Lehmann's and Ritz's bounds from two functions for a linear rotor in an axial field

A linear rotor has H = L² + V with V = −cos θ − 2 cos²θ, in units of its rotational constant. E₀ < E₁ < … are its levels among functions of θ alone. Enclose E₀ and E₁ with 2 × 2 matrices.

Bounds, including those on roots, are rounded outwards (lower ones down, upper ones up). Percentage gaps come from the rounded numbers as printed.

Here ∇²ψ = ψ″ + ψ′ cot θ, with weight sin θ. With c = cos θ ∈ [−1, 1], V = −2c² − c.

Without V, level n is n(n + 1). Since
  V + 3 = −2c² − c + 3 = (1 − c)(2c + 3) ≥ 0
min–max gives E₂ ≥ 6 − 3 = 3.

Put K = H − 3, and take χ₁ = 1 and χ₂ = c. Then Kχ₁ = −2c² − c − 3 and Kχ₂ = −2c³ − c² − c. Averaging over the normalized measure, ⟨cⁿ⁺²⟩/⟨cⁿ⟩ = (n + 1)/(n + 3) and odd moments vanish, so ⟨c²⟩ = 1/3, ⟨c⁴⟩ = 1/5 and ⟨c⁶⟩ = 1/7. Then
  A₁₁ = (χ₁, Kχ₁) = ⟨−2c² − c − 3⟩ = −2/3 − 3 = −11/3
  A₁₂ = (χ₁, Kχ₂) = ⟨−2c³ − c² − c⟩ = −1/3
  A₂₂ = (χ₂, Kχ₂) = ⟨−2c⁴ − c³ − c²⟩ = −2/5 − 1/3 = −11/15
  B₁₁ = (Kχ₁, Kχ₁) = ⟨4c⁴ + 4c³ + 13c² + 6c + 9⟩ = 4/5 + 13/3 + 9 = 212/15
  B₁₂ = (Kχ₁, Kχ₂) = ⟨4c⁵ + 4c⁴ + 9c³ + 4c² + 3c⟩ = 4/5 + 4/3 = 32/15
  B₂₂ = (Kχ₂, Kχ₂) = ⟨4c⁶ + 4c⁵ + 5c⁴ + 2c³ + c²⟩ = 4/7 + 1 + 1/3 = 40/21
and the overlaps are S = [[1, 0], [0, 1/3]]. A is negative definite, with determinant 116/45.

Write E = 3 − s. Ritz's det(A + sS) = 0 is 15s² − 88s + 116 = 0, with roots of at least 58/15 and 2. Lehmann's det(B + sA) = 0 is 1015s² − 6271s + 8808 = 0, with roots of at most 4.02 and 2.16. The latter is Ritz's method for 1/K on the vectors Kχ, and gives lower bounds on E₀ and E₁, since K has no third negative level.

So −1.020 ≤ E₀ ≤ −0.866 and 0.840 ≤ E₁ ≤ 1.000, gaps of 8.0% and 8.4% of the numerical spacing. The uncertified numerical values are −0.9634 and 0.9522.